The best order of 6 unequal ions in a linear harmonic trap

6 classical particles move on the x axis: 2 of kind A (charge q = 1, trap energy 0.5x²), 3 of kind B (charge q = 2, trap energy x²) and 1 of kind C (charge q = 3, trap energy 1.5x²). A pair at distance r adds qq′/r. Find the order in the ground state, and enclose its energy E₀.

Bounds, including the cost of other orders, are rounded outwards (lower ones down, upper ones up), and the closest rival's energy down and its slack up. Percentages come from the printed bounds.

Clusters first. Write each trap energy as kx²/2. The k total 11, so Lagrange's identity bounds the trap energy below by Σ_pairs kk′r²/22, and each pair can be minimized alone.
pair | number | energy | best r | minimum
AA | 1 | (1/22)r² + 1/r | 2.224 | 0.6745
AB | 6 | (1/11)r² + 2/r | 2.224 | 1.3489
AC | 2 | (3/22)r² + 3/r | 2.224 | 2.0234
BB | 3 | (2/11)r² + 4/r | 2.224 | 2.6979
BC | 3 | (3/11)r² + 6/r | 2.224 | 4.0468
So E₀ ≥ 33.04. The sum of a triple's three such pair energies has the minimum (certified as below) ABA 3.677 (×3), ACA 5.061 (×1), ABB 5.928 (×6), ACB 8.031 (×6), BBB 9.030 (×1), BCB 11.897 (×3). Each pair lies in 4 triples, and dividing the total by 4 gives E₀ ≥ 36.14. The 15 clusters of 4, divided by 6, give 38.68. The 6 clusters of 5, divided by 4, give 40.70.

In a fixed order each pair energy is convex in x′ − x, so it lies above its tangent at trial positions, a constant force qq′/r². The particles then decouple. With G the net force on one from the others, minimizing kx²/2 − Gx gives E ≥ E_trial − Σ (kx − G)²/(2k) for that whole order. Take ABBCBA at −2.76, −1.72, −0.67, 0.48, 1.69, 2.73. For each later particle, a row gives the distance, the pair energy and the force on that particle.
A₁ | 1.04, 1.92308, 1.849 | 2.09, 0.95694, 0.458 | 3.24, 0.92593, 0.286 | 4.45, 0.44944, 0.101 | 5.49, 0.18215, 0.033
B₂ | 1.05, 3.80952, 3.628 | 2.2, 2.72727, 1.24 | 3.41, 1.17302, 0.344 | 4.45, 0.44944, 0.101
B₃ | 1.15, 5.21739, 4.537 | 2.36, 1.69492, 0.718 | 3.4, 0.58824, 0.173
C₄ | 1.21, 4.95868, 4.098 | 2.25, 1.33333, 0.593
B₅ | 1.04, 1.92308, 1.849
particle | G | kx | slack
A₁ | −2.727 | −2.76 | 0.00054
B₂ | −3.464 | −3.44 | 0.00014
B₃ | −1.342 | −1.34 | 1.0×10⁻⁶
C₄ | 1.372 | 1.44 | 0.00077
B₅ | 3.412 | 3.38 | 0.00026
A₆ | 2.749 | 2.73 | 0.00018
The rows' pair energies sum to 4.43754 + 8.15925 + 7.50055 + 6.29201 + 1.92308, and the trap adds 14.14425. The minimum for ABBCBA is therefore in [42.4547, 42.4567].

trial for ABBCBA | lower | upper | gap/E₀
equal spacing 1.1 from −2.75, matched to the equilibrium | 41.68 | 42.59 | 2.1%
equilibrium rounded to 0.1 | 42.09 | 42.50 | 0.97%
equilibrium rounded to 0.01 | 42.4547 | 42.4567 | 0.0047%
equilibrium rounded to 0.001 | 42.456326 | 42.456367 | 9.7×10⁻⁵%
Measured from the final upper bound, the cluster bounds leave 22%, 15%, 8.9% and 4.1%.

The closest rival, AABCBB, taken at −2.82, −2.02, −1.14, 0.02, 1.19, 2.34, has the unbalanced forces −0.023, −0.02, 0.045, −0.006, 0.034, −0.03, so it can't go below its energy less its slack, 42.647 − 0.002 = 42.645. Certifying all 30 orders (up to reflection) at their equilibria, in interval arithmetic, took 0.05 s. The table has the lowest 14 and the highest two.
rank | order | spacings | E, at least
1 | ABBCBA | 1.03, 1.05, 1.15, 1.22, 1.04 | 42.456363
2 | AABCBB | 0.80, 0.88, 1.16, 1.17, 1.15 | 42.647
3 | ABBBCA | 1.03, 1.04, 0.99, 1.17, 1.22 | 42.658
4 | AACBBB | 0.82, 1.04, 1.14, 1.01, 1.14 | 42.715
5 | ABBCAB | 1.03, 1.05, 1.14, 0.98, 0.92 | 42.724
6 | ABCBAB | 1.04, 1.21, 1.14, 0.83, 0.91 | 42.750
7 | AABBCB | 0.80, 0.88, 1.00, 1.15, 1.32 | 42.761
8 | ABACBB | 1.02, 0.84, 0.94, 1.17, 1.14 | 42.769
9 | ABCABB | 1.04, 1.21, 0.93, 0.81, 1.13 | 42.824
10 | ABABCB | 1.02, 0.83, 0.79, 1.14, 1.32 | 42.909
11 | ABBACB | 1.03, 1.03, 0.79, 0.93, 1.31 | 42.922
12 | ACBBAB | 1.22, 1.17, 0.98, 0.82, 0.90 | 42.957
13 | BABCAB | 0.91, 0.83, 1.13, 0.98, 0.92 | 43.019
14 | ACABBB | 1.21, 0.95, 0.79, 0.99, 1.13 | 43.028
29 | BBBAAC | 1.12, 0.98, 0.76, 0.61, 0.98 | 43.68
30 | BBAABC | 1.11, 0.78, 0.59, 0.76, 1.21 | 43.77
The first equilibrium's energy is at most 42.456364. So 42.456363 ≤ E₀ ≤ 42.456364, and the ground state is ABBCBA. Any inequivalent order costs at least 0.19 more, about 0.45% of E₀.